Gap of a valence-bond solid of spins 3/2, 1 and 2

An infinite chain repeats the sites A, B, C, D, E, of spins 3/2, 1, 1, 3/2, 2. H = Σhᵢ has 2P(5/2) on AB, 2P(2) on BC, 3P(5/2) on CD, 3P(5/2) + P(7/2) on DE and 3P(5/2) + 2P(7/2) on EA, where P(J) projects two neighbours on total spin J. Bound the bulk gap Δ.

All bounds are rounded outwards (lower ones down, upper ones up). The percentage width comes from the printed bounds, as does the percentage after “at least”, which is rounded down.

The ground state Ω has n = 1, 1, 1, 2, 2 spin-½ singlets on AB, BC, CD, DE, EA, which caps J at 3/2, 1, 3/2, 3/2, 3/2, and is unique by the AKLT argument. With x = Sᵢ·Sᵢ₊₁:
AB: J = 1/2, 3/2, 5/2 has x = −5/2, −1, 3/2, so h = (2x + 5)(x + 1)/10
BC: J = 0, 1, 2 has x = −2, −1, 1, so h = (x + 2)(x + 1)/3
CD: J = 1/2, 3/2, 5/2 has x = −5/2, −1, 3/2, so h = 3(2x + 5)(x + 1)/20
DE: J = 1/2, 3/2, 5/2, 7/2 has x = −9/2, −3, −1/2, 3, so h = −(2x + 9)(x + 3)(25x − 82)/630
EA: J = 1/2, 3/2, 5/2, 7/2 has x = −9/2, −3, −1/2, 3, so h = −(2x + 9)(x + 3)(23x − 83)/630

Upper bounds. The single mode ΣuᵢSᵢᶻΩ is orthogonal to Ω. Sᵢᶻ raises a bond's total spin J by at most 1, so the bond costs K|uᵢ − uᵢ₊₁|², with K the product of the top J's probability, the mean squared matrix element and the first penalty. Correlations are ⟨SᵢᶻSⱼᶻ⟩ = (Sᵢ+1)(Sⱼ+1)/3 times −n/(n+2) for each bond between.
bond | J: probability | squared element | K | −n/(n+2)
AB | 1/2: 4/9, 3/2: 5/9 | 3/2 → 5/2: 3/10 | 1/3 | −1/3
BC | 0: 1/3, 1: 2/3 | 1 → 2: 5/18 | 10/27 | −1/3
CD | 1/2: 4/9, 3/2: 5/9 | 3/2 → 5/2: 3/10 | 1/2 | −1/3
DE | 1/2: 1/2, 3/2: 1/2 | 3/2 → 5/2: 7/10 | 21/20 | −1/2
EA | 1/2: 1/2, 3/2: 1/2 | 3/2 → 5/2: 7/10 | 21/20 | −1/2
For uᵢ = (−1)ⁱ a cell has energy 1784/135 and squared norm 2029/107, so Δ ≤ 0.697. Multiplying uᵢ by 2, 3, 1, 2, 1 on A, B, C, D, E changes these to 5084/135 and 5996/107, so Δ ≤ 0.673. Optimizing a plane wave that alters Ω's matrix-product tensors on 1, 2, 3, 4 sites (17, 57, 180, 614 parameters, 1 s) gives Δ ≤ 0.671, 0.5974, 0.5912, 0.5904 at a phase per cell of π. On 3 sites, waves with Sᶻ = 0, 1, 2 give 0.5912, 0.5912, 1.22.

On three sites the penalized spins of the two bonds overlap by 6j symbols. The lowest sectors of h₁ + h₂ with several states in which both bonds can be penalized:
sites | total spin | bond spins | overlaps | least nonzero level
ABC | 3/2 | 5/2 × 2 | [[√5/10]] | 5E² − 20E + 19 = 0, E = (10 − √5)/5
ABC | 5/2 | 5/2 × 2 | [[√30/10]] | 5E² − 20E + 14 = 0, E = (10 − √30)/5
BCD | 3/2 | 2 × 5/2 | [[√5/10]] | 10E² − 50E + 57 = 0, E = (25 − √55)/10
BCD | 5/2 | 2 × 5/2 | [[√30/10]] | 5E² − 25E + 21 = 0, E = (25 − √205)/10
CDE | 3/2 | 5/2 × 5/2 | [[3/10]] | 21/10
CDE | 5/2 | 5/2 × 5/2,7/2 | [[6√14/35,1/√35]] | 175E³ − 1225E² + 1962E − 882 = 0, E = 0.8212
CDE | 7/2 | 5/2 × 5/2,7/2 | [[3√105/35,2√70/35]] | 35E² − 245E + 258 = 0, E = 1.291
DEA | 1 | 5/2 × 5/2 | [[3/10]] | 21/10
DEA | 2 | 5/2,7/2 × 5/2,7/2 | [[47/70,4√3/35], [4√3/35,1/35]] | 0.6878
DEA | 3 | 5/2,7/2 × 5/2,7/2 | [[23/35,6√10/35], [6√10/35,1/7]] | 1225E³ − 11025E² + 27474E − 19152 = 0, E = 1.191
EAB | 3/2 | 5/2 × 5/2 | [[3/10]] | 50E² − 250E + 273 = 0, E = (25 − √79)/10
EAB | 5/2 | 5/2,7/2 × 5/2 | [[6√14/35], [1/√35]] | 175E³ − 1225E² + 2348E − 1176 = 0, E = 0.7891
EAB | 7/2 | 5/2,7/2 × 5/2 | [[3√105/35], [2√70/35]] | 35E² − 245E + 366 = 0, E = 2.161
Over all sectors, listed or not, the nonzero levels are at least 0.9045 on ABC; 1.0682 on BCD; 0.8211 on CDE; 0.6878 on DEA; 0.789 on EAB. As H² ≥ Σ(hᵢ + hᵢ₊₁)² − Σhᵢ², and h² is at most its largest weight times h, H² ≥ γH holds with γ, set by EA, equal to 0.6878 + 0.789 − 3, which is not positive.

Lower bounds. Let εₘ be the least nonzero level of m consecutive terms with open ends. Terms more than 1 apart commute, so their products are ≥ 0, and ‖h‖ ≤ 3. Squaring the block and adding its translates, as Knabe did, then gives Δ ≥ (mεₘ − 3)/(m − 1). Gosset and Mozgunov's weights j(m + 1 − j) on the terms give (28/27)(ε₆ − 9/28) at m = 6. More flexibly, a semidefinite program makes Σᵢⱼhᵢhⱼ/(m − |i − j|) − γΣhᵢ/m + Y⊗1 − 1⊗Y ≥ 0 on the block, where Y acts on the excited states of m − 1 terms, within each total spin. Over all translates Y cancels and only distant products are missing, so H² ≥ γH and Δ ≥ γ.
m | largest matrix | εₘ ≥ | its total spin and sites | Knabe | Gosset–Mozgunov | unknowns in Y | γ | seconds
2 | 4 | 0.6878 | 2, DEA | none | none | 7 | fails (≈ −0.70) | 0.04
3 | 10 | 0.6564 | 1, CDEA | none | none | 67 | 0.415 | 0.2
4 | 27 | 0.6506 | 2, CDEAB | none | 0.0602 | 602 | 0.576 | 0.4
5 | 101 | 0.6529 | 2, CDEABC | 0.0661 | 0.245 | 5836 | 0.5875 | 32
6 | 357 | 0.6426 | 5/2, CDEABCD | 0.171 | 0.333 | – | not run | 1

What mattered at m = 4. Each version of that inequality is limited by a worst block state (uncertified), whose products at distance 0, 1, … add up to about the best γ, in units of its energy. With Y = 0 it has 13, 35, 33, 19% of its energy on successive terms, whereas Y forces equal shares, on average over where the block starts.
version | % of its energy in the leading parts of h | products by distance | γ
Y = 0 | DE(5/2): 33, EA(5/2): 32, AB(5/2): 18, CD(5/2): 13, the rest: 4 | 2.752, −2.984, 0.331, 0.009 | 0.107
no products beyond distance 1 | DE(5/2): 28, EA(5/2): 26, AB(5/2): 19, CD(5/2): 14, the rest: 13 | 2.6592, −2.6386 | 0.0206
full | AB(5/2): 25, EA(5/2): 24, DE(5/2): 22, BC(2): 15, the rest: 14 | 2.577, −2.258, 0.249, 0.010 | 0.576

So 0.5875 ≤ Δ ≤ 0.5904, a width of 0.49% of the upper bound. The bound from the best explicit u above is too high by at least 13%.